A particle in a polyomino of 16 squares with one partition

A B C · ·
D E F G H
I J K L ·
M N O P ·

A to P are unit squares. A wall of zero thickness stands between E and J. Bound the lowest eigenvalue λ of the continuum −∇² in the lettered region, with ψ = 0 on its walls. Is the five-point finite-difference eigenvalue a bound here?

Bounds are rounded outwards (lower ones down, upper ones up). Gaps and percentages come from the printed bounds.

Enlarging the region lowers λ, so the enclosing 5×4 box gives λ ≥ π²(1/25 + 1/16) ≥ 1.011. Rounding it into a disc of the same area 16 also lowers it (Faber–Krahn), so λ ≥ 2.4048²π/16 ≥ 1.135. Along a wall-to-wall chord of length ℓ, the kinetic energy is at least π²/ℓ² per unit probability. Summed over the axis-parallel chords through a point, 1/ℓ² is 1/25 + 1/16 = 41/400 in D and F; 1/16 + 1/16 = 1/8 in I, K, M and O; 1/25 + 1/9 = 34/225 in G; 1/16 + 1/9 = 25/144 in A, C, L and P; 1/25 + 1/4 = 29/100 in E; 1/16 + 1/4 = 5/16 in J and N; and no less in B and H. So λ ≥ 41π²/400 ≥ 1.011.

The inscribed 4×2 rectangle IJKLMNOP gives λ ≤ 5π²/16 ≤ 3.085. A better trial state mixes the normalized ground states of four rectangles, each extended by zero: u₁ on IJKLMNOP (4×2, level 3.085), u₂ on ABCDEF (3×2, level 3.565), u₃ on FGKLOP (2×3, level 3.565) and u₄ on CFKO (1×4, level 10.49). Where they overlap, (∫uᵢuⱼ, ∫∇uᵢ·∇uⱼ) is (0.486, 0.834) for u₁u₃; (0.347, 0.430) for u₁u₄; (0.0347, −0.242) for u₂u₃; (0.214, 0.369) for u₂u₄; (0.534, 1.65) for u₃u₄. These are rounded to the safe side, and ψ = 10u₁ + 3u₂ + 7u₃ + u₄ has ∫ψ² ≥ 244.1974 and ∫|∇ψ|² ≤ 666.27, so λ ≤ 2.729.

Hersch's method gives each shared edge its own number p, and adds p∫ψ² over that edge to the energy on one side and −p∫ψ² on the other, which changes nothing in total. Each square then separates into intervals with these Robin coefficients at their ends (∞ at walls), and λ is at least the lowest square's level. The table gives each interval's two coefficients and its ground state, with rounded constants and coordinates measured within the square, and adds up the exact levels, each rounded down.

square | x ends: ground state | y ends: ground state | level ≥
A | (∞, −1.1): sinh(0.553x) | (0, ∞): cos(πy/2) | −0.307 + 2.467 = 2.160
B | (1.1, −0.1): cos(0.812x − 0.93) | (−0.5, ∞): sin(1.17(1−y)) | 0.659 + 1.358 = 2.017
C | (0.1, ∞): sin(1.63(1−x)) | (−1.2, ∞): sinh(0.790(1−y)) | 2.663 − 0.625 = 2.038
D | (∞, −0.1): sin(1.50x) | (−0.2, 0): cosh(0.463(1−y)) | 2.263 − 0.215 = 2.048
E | (0.1, −1): cosh(1.17x + 0.085) | (∞, 0.5): sin(1.84y) | −1.381 + 3.373 = 1.992
F | (1, 0.8): cos(1.25x − 0.68) | (−0.3, 1.2): sin(0.642(1−y) + 0.49) | 1.554 + 0.412 = 1.966
G | (−0.8, 2.8): sinh(0.380(1−x) + 0.14) | (−0.1, ∞): sin(1.50(1−y)) | −0.145 + 2.263 = 2.118
H | (−2.8, ∞): sinh(2.78(1−x)) | (∞, ∞): sin(πy) | −7.720 + 9.869 = 2.149
I | (∞, −0.3): sin(1.35x) | (0, 0.2): cos(0.433y) | 1.829 + 0.187 = 2.016
J | (0.3, −0.9): cosh(1.03x + 0.30) | (0.4, ∞): sin(1.79(1−y)) | −1.071 + 3.206 = 2.135
K | (0.9, 0.5): cos(1.11x − 0.68) | (0.5, 0.3): cos(0.861y − 0.53) | 1.225 + 0.741 = 1.966
L | (−0.5, ∞): sin(1.17(1−x)) | (0.7, 0.1): cos(0.825y − 0.70) | 1.358 + 0.679 = 2.037
M | (∞, −1.1): sinh(0.553x) | (∞, 0): sin(πy/2) | −0.307 + 2.467 = 2.160
N | (1.1, −0.2): sin(0.720x + 0.58) | (∞, −0.4): sin(1.26y) | 0.518 + 1.598 = 2.116
O | (0.2, 0.5): cos(0.802x − 0.24) | (∞, −0.5): sin(1.17y) | 0.643 + 1.358 = 2.001
P | (−0.5, ∞): sin(1.17(1−x)) | (∞, −0.7): sin(0.921y) | 1.358 + 0.847 = 2.205

Hence λ ≥ 1.966, set by F and K. Subdividing tightens this. Each row below uses the optimal p on its grid for the lower bound, and Rayleigh–Ritz with piecewise biquadratic functions for the upper one. Graded parts grow as 1:3:5:… from both ends.

parts per side | numbers p | functions | lower | upper | gap/upper | time
1 | 22 | 44 | 2.025 | 2.392 | 15% | 6 ms
2 equal | 108 | 216 | 2.146 | 2.349 | 8.6% | 20 ms
4 equal | 472 | 944 | 2.224 | 2.329 | 4.5% | 40 ms
8 equal | 1968 | 3936 | 2.266 | 2.319 | 2.3% | 0.1 s
8 graded | 1968 | 3936 | 2.287 | 2.312 | 1.1% | 0.1 s
16 graded | 8032 | 16064 | 2.3024 | 2.3098 | 0.32% | 0.9 s

The certificate's 1.966 closes 71% of the gap between Faber–Krahn's 1.135 and the upper bound 2.3098.

On a box, the five-point Laplacian always underestimates λ. On this region it gives, in floating point:

spacing | inner points | eigenvalue | verdict
1/2 | 44 | 2.4605 | too high
1/3 | 114 | 2.4284 | too high
1/4 | 216 | 2.4041 | too high
1/6 | 516 | 2.3754 | too high
1/8 | 944 | 2.3597 | too high
1/12 | 2184 | 2.3432 | too high
1/16 | 3936 | 2.3348 | too high
1/24 | 8976 | 2.3262 | too high

So it is not a lower bound here.